Flux 0 or π in the extended Hubbard model on a chain with triangles and three sites per cell

Spin-½ electrons move on an infinite one-dimensional lattice with sites A, B and C in each cell. Each cell's bonds, with the far end's cell offset in brackets, are of five types:
  α: A–B
  β: A–C
  γ: B–C
  δ: C–B(1)
  ζ: C–C(1)
Coordination numbers are 2 for A, 3 for B, and 5 for C.

  H = Σ_bonds [−t T_ij + V n_i n_j] + Σ_sites U d_i,

with T_ij = Σ_σ (c†_iσ c_jσ + h.c.), n_i = n_i↑ + n_i↓ and d_i = n_i↑ n_i↓. Here t = 1, V = −0.5 and U = 5. In a second model t has the opposite sign on A–B, in every cell. Which has the lower ground-state energy per site e, at n = 1/3, 2/3, 1, 4/3 and 5/3 electrons per site?

Bounds are rounded outwards (lower ones down, upper ones up). Gaps come from the printed numbers.

Only the product of signs around a ring matters. The mean diagonal element of the k-th power of the matrix −t_ij sums closed walks of k steps. For k = 2 to 5 it is 10/3, −4, 74/3 and −170/3 in the first model, and 10/3, 0, 58/3 and −10 in the second, so rings of three sites tell them apart.

Lower bounds come from Anderson's argument. In a symmetry-averaged state equivalent terms have equal means, so one cell of H − μ Σ n_i has the same mean as any cluster operator h with the same total coefficient for each type of term. That mean is at least the lowest level of h over all particle numbers. In the second model the symmetries may change signs of c, so within a type a hopping on a reversed bond counts with a minus sign. The coefficients are optimized on the sites C0 A1 B1 C1, and then on C0 A1 B1 C1 A2 B2 C2, there with T_ij and S_i·S_j allowed on further pairs (S_i the spin at i), in 3 s a point. Sites are named by position, so B1 is site B of cell 1. Upper bounds are from matrix-product states of bond dimension up to 56. The gap between the two is given relative to the energy that the upper bound gains over uncorrelated sites, filled at random so as to minimize just the on-site terms.

For the first model at n = 1, with sites numbered from 1 as listed, the coefficients on four sites, at μ = 1.42, round to
  h = −T_23 − T_24 − T_34 − T_13 − T_14 + 5 d_2 + 5 d_3 + 1.73 d_1 + 3.27 d_4 − 0.5 n_2 n_3 − 0.5 n_2 n_4 − 0.5 n_3 n_4 − 0.5 n_1 n_3 − 0.5 n_1 n_4 − 1.42 n_2 − 1.42 n_3 − 0.84 n_1 − 0.58 n_4.
With 0, 1, 2, … electrons the lowest levels are about 0.00, −3.65, −6.96, −8.30, −8.885, −8.883, −7.56, −5.90, −3.52. The proved minimum gives e ≥ [−8.8850 + 1.42 × 3]/3 ≥ −1.5417.

For the second, the coefficients on four sites, at μ = 0.6, round to
  h = T_23 − T_24 − T_34 − T_13 − T_14 + 5 d_2 + 5 d_3 + 2.67 d_1 + 2.33 d_4 − 0.5 n_2 n_3 − 0.5 n_2 n_4 − 0.5 n_3 n_4 − 0.5 n_1 n_3 − 0.5 n_1 n_4 − 0.6 n_2 − 0.6 n_3 − 1.07 n_1 + 0.47 n_4.
The levels are about 0.00, −2.54, −4.65, −6.52, −6.963, −6.25, −4.90, −2.14, 1.40. The proved minimum gives e ≥ [−6.9635 + 0.6 × 3]/3 ≥ −1.7212.

The table's other lower bounds, including all those on 7 sites, come from separate certificates that are not shown. Unless stated otherwise, what follows uses the better lower bound in each row.
n | model | lower bound, 4 sites | lower bound, 7 sites | upper bound | uncorrelated sites | gap
1/3 | first | −1.1950 | −1.0947 | −1.0309 | −0.0926 | 6.8%
1/3 | second | −1.0116 | −0.9183 | −0.8559 | −0.0926 | 8.2%
2/3 | first | −1.6688 | −1.5358 | −1.5198 | −0.3704 | 1.4%
2/3 | second | −1.6039 | −1.3972 | −1.3537 | −0.3704 | 4.4%
1 | first | −1.5417 | −1.4404 | −1.4086 | −0.8333 | 5.5%
1 | second | −1.7212 | −1.5159 | −1.4608 | −0.8333 | 8.8%
4/3 | first | −0.7719 | −0.7168 | −0.7023 | 0.1852 | 1.6%
4/3 | second | −0.9379 | −0.9297 | −0.9244 | 0.1852 | 0.48%
5/3 | first | 0.3570 | 0.3730 | 0.3857 | 1.0185 | 2.0%
5/3 | second | 0.2591 | 0.2658 | 0.2690 | 1.0185 | 0.43%

The second energy minus the first lies, at
  n = 1/3: between −0.9183 + 1.0309 = 0.1126 and −0.8559 + 1.0947 = 0.2388, so the first model is lower.
  n = 2/3: between −1.3972 + 1.5198 = 0.1226 and −1.3537 + 1.5358 = 0.1821, so the first model is lower.
  n = 1: between −1.5159 + 1.4086 = −0.1073 and −1.4608 + 1.4404 = −0.0204, so the second model is lower.
  n = 4/3: between −0.9297 + 0.7023 = −0.2274 and −0.9244 + 0.7168 = −0.2076, so the second model is lower.
  n = 5/3: between 0.2658 − 0.3857 = −0.1199 and 0.2690 − 0.3730 = −0.104, so the second model is lower.
The 4-site bounds already decide n = 1/3, 4/3 and 5/3. By continuity the two energies cross between n = 2/3 and 1.